Forces and potentials from energy bounds for ¹A₁, ³B₁ and ³A₁ in He₂H₂⁴⁺ (pair of crossed bonds 3R/2 apart, R = 1.5 bohr)

Two electrons move in the continuum around fixed nuclei: the bonds He(1)–He(2) and H(1)–H(2) have length R and are perpendicular to each other and to the line between their midpoints, which are 3R/2 apart, where R = 1.5. In atomic units Ĥ = h₁ + h₂ + 1/r₁₂, with h = −∇²/2 − 2/r_He(1) − 2/r_He(2) − 1/r_H(1) − 1/r_H(2). Energies omit the nuclear repulsion, 1/1.5 + 4/1.5 + 4·2/2.4875 ≈ 6.549. The point group is C2v, with He(1) at (0.75, 0, −0.75), He(2) at (−0.75, 0, −0.75), H(1) at (0, 0.75, 1.50) and H(2) at (0, −0.75, 1.50). In each of the sectors ¹A₁ (totally symmetric), ³B₁ (transforming like x) and ³A₁, the levels are E₀ ≤ E₁ ≤ …, with each multiplet counted once. What does an enclosure of E₀ prove about the exact state?

Bounds are rounded outwards (lower ones and ρ down, upper ones up), and the factor 2λ + 2c − s is rounded up. Relative widths come from the printed numbers.

Certified lower bounds on the levels of h include −4.481 (1a₁), −3.607 (1b₁), −2.952 (2a₁), −2.090 (3a₁), −1.891 (2b₁) and −1.869 (4a₁). Their sums bound the levels of Ĥ, as the repulsion is positive. Bazley's projection, 1/r₁₂ ≥ (Q r₁₂ Q)⁻¹ with Q spanned by the pairs of 36 orbitals, restores part of it:

sector | some low configurations without repulsion | Bazley's E₀ ≥ | Bazley's E₁ ≥
¹A₁ | (1a₁)² −8.962, 1a₁ 2a₁ −7.433, (1b₁)² −7.214 | −8.055 | −6.919
³B₁ | 1a₁ 1b₁ −8.088, 1b₁ 2a₁ −6.559, 1a₁ 2b₁ −6.372 | −7.461 | −6.101
³A₁ | 1a₁ 2a₁ −7.433, 1a₁ 3a₁ −6.571, 1a₁ 4a₁ −6.350 | −6.962 | −6.052

A normalized ψ of K correlated Gaussians has λ = ⟨Ĥ⟩ and r = (Ĥ − λ)ψ. Even with half its kinetic energy, h is certified to stay above −7. So with T the electrons' kinetic energy and any s > 0, Ĥ + c ≥ (T + s)/2 for c = 14 + s/2. Given ρ ≤ E₁ and μ ≥ ⟨r|(Ĥ + c)⁻¹|r⟩, the weighted Temple inequality bounds λ − E₀ by ε = μ(ρ + c)/(ρ − λ). Where Bazley's bound on E₀ is closer, ε is the distance to that. The part χ of ψ orthogonal to the exact state lies above ρ and has ⟨χ|Ĥ − E₀|χ⟩ ≤ ε, so ‖χ‖² ≤ b = ε/(ρ − λ) and ⟨χ|T|χ⟩ ≤ τ = 2ε + (2λ + 2c − s)b. By hydrogen's inequality ⟨χ|1/r|χ⟩ ≤ ‖χ‖‖∇χ‖, its 1/r₁₂ is at most √(bτ), and its Σ1/r over both electrons twice that. For an operator A ≥ 0, √⟨A⟩ obeys the triangle inequality, so the exact mean lies between the two values (√⟨ψ|A|ψ⟩ ± √⟨χ|A|χ⟩)², once the larger is divided by 1 − b. Each step is rounded outwards, with μ covering the rounding of λ, and each ± has one more unit in its last digit for the rounding of the root before it.

¹A₁ has ρ = −6.919, s = 2 and c = 15. Some smaller bases give:

K | λ | μ | ε | b | τ | √(T in ψ) ± √τ | exact T
16 | −8.0066 | 0.00603 | 0.0449 | 0.0413 | 0.585 | 1.851 ± 0.766 | [1.1, 7.2]
32 | −8.00884 | 0.000859 | 0.00637 | 0.00585 | 0.0829 | 1.851 ± 0.289 | [2.4, 4.7]
64 | −8.009129 | 9.20×10⁻⁵ | 0.000682 | 0.000626 | 0.00887 | 1.8514 ± 0.0943 | [3.08, 3.79]

At K = 128 (52 s), λ = −8.0091589 and μ = 1.15×10⁻⁵. Rounding up, ε = 0.0000853, b = 0.0000853/1.0901589 = 7.83×10⁻⁵, τ = 2·0.0000853 + 11.99·7.83×10⁻⁵ = 0.00111 and √(bτ) = 0.000295.

A | mean in ψ | its root ± √(bound in χ) | exact mean | relative width
T | 3.42756 | 1.8514 ± 0.0335 | [3.30, 3.56] | 7.6%
1/r₁₂ | 0.84590 | 0.9197 ± 0.0173 | [0.814, 0.879] | 7.7%
Σ1/r_He(1) | 2.64016 | 1.6249 ± 0.0244 | [2.56, 2.73] | 6.4%
Σ1/r_H(1) | 0.86099 | 0.9279 ± 0.0244 | [0.816, 0.907] | 11%

³B₁ has ρ = −6.101, s = 2 and c = 15. Some smaller bases give:

K | λ | μ | ε | b | τ | √(T in ψ) ± √τ | exact T
16 | −7.4420 | 0.00365 | 0.0190 | 0.0142 | 0.225 | 2.138 ± 0.476 | [2.7, 7.0]
32 | −7.44353 | 0.000514 | 0.00341 | 0.00254 | 0.0402 | 2.138 ± 0.202 | [3.7, 5.5]
64 | −7.443712 | 5.71×10⁻⁵ | 0.000379 | 0.000283 | 0.00448 | 2.1378 ± 0.0671 | [4.28, 4.87]

At K = 128 (52 s), λ = −7.4437296 and μ = 8.51×10⁻⁶. Rounding up, ε = 0.0000565, b = 0.0000565/1.3427296 = 4.21×10⁻⁵, τ = 2·0.0000565 + 13.12·4.21×10⁻⁵ = 0.000666 and √(bτ) = 0.000168.

A | mean in ψ | its root ± √(bound in χ) | exact mean | relative width
T | 4.57014 | 2.1378 ± 0.0260 | [4.45, 4.69] | 5.3%
1/r₁₂ | 0.61905 | 0.7868 ± 0.0131 | [0.598, 0.640] | 6.8%
Σ1/r_He(1) | 2.74509 | 1.6568 ± 0.0185 | [2.68, 2.81] | 4.7%
Σ1/r_H(1) | 0.82627 | 0.9090 ± 0.0185 | [0.792, 0.861] | 8.4%

³A₁ has ρ = −6.052, s = 5 and c = 16.5. Some smaller bases give:

K | λ | μ | ε | b | τ | √(T in ψ) ± √τ | exact T
16 | −6.9483 | 0.00531 | 0.0137 | 0.0153 | 0.244 | 1.691 ± 0.495 | [1.4, 4.9]
32 | −6.9506 | 0.00102 | 0.0114 | 0.0127 | 0.202 | 1.692 ± 0.451 | [1.5, 4.7]
64 | −6.95114 | 0.000148 | 0.00172 | 0.00192 | 0.0306 | 1.692 ± 0.176 | [2.2, 3.5]

At K = 128 (45 s), λ = −6.951205 and μ = 2.61×10⁻⁵. Rounding up, ε = 0.000304, b = 0.000304/0.899205 = 0.000339, τ = 2·0.000304 + 14.10·0.000339 = 0.00539 and √(bτ) = 0.00136.

A | mean in ψ | its root ± √(bound in χ) | exact mean | relative width
T | 2.86170 | 1.6917 ± 0.0736 | [2.61, 3.12] | 18%
1/r₁₂ | 0.45829 | 0.6770 ± 0.0370 | [0.40, 0.51] | 24%
Σ1/r_He(1) | 1.86484 | 1.3656 ± 0.0523 | [1.72, 2.02] | 16%
Σ1/r_H(1) | 1.40591 | 1.1857 ± 0.0523 | [1.28, 1.54] | 18%

The total energy E is E₀ ∈ [λ − ε, λ] plus the centres' own [6.5494, 6.5495]. The virial theorem gives the force on a uniform stretch, −R dE/dR = E + ⟨T⟩:

state | E | E + ⟨T⟩ | dE/dR | the frame tends to
¹A₁ | [−1.4599, −1.4596] | [1.8401, 2.1004] | [−1.41, −1.22] | expand
³B₁ | [−0.8944, −0.8942] | [3.5556, 3.7958] | [−2.54, −2.37] | expand
³A₁ | [−0.4022, −0.4017] | [2.2078, 2.7183] | [−1.82, −1.47] | expand

The exact means are ordered (with overlapping ones in braces) as follows.
T: ³A₁ < ¹A₁ < ³B₁
1/r₁₂: ³A₁ < ³B₁ < ¹A₁
Σ1/r_He(1): ³A₁ < {¹A₁, ³B₁}
Σ1/r_H(1): {³B₁, ¹A₁} < ³A₁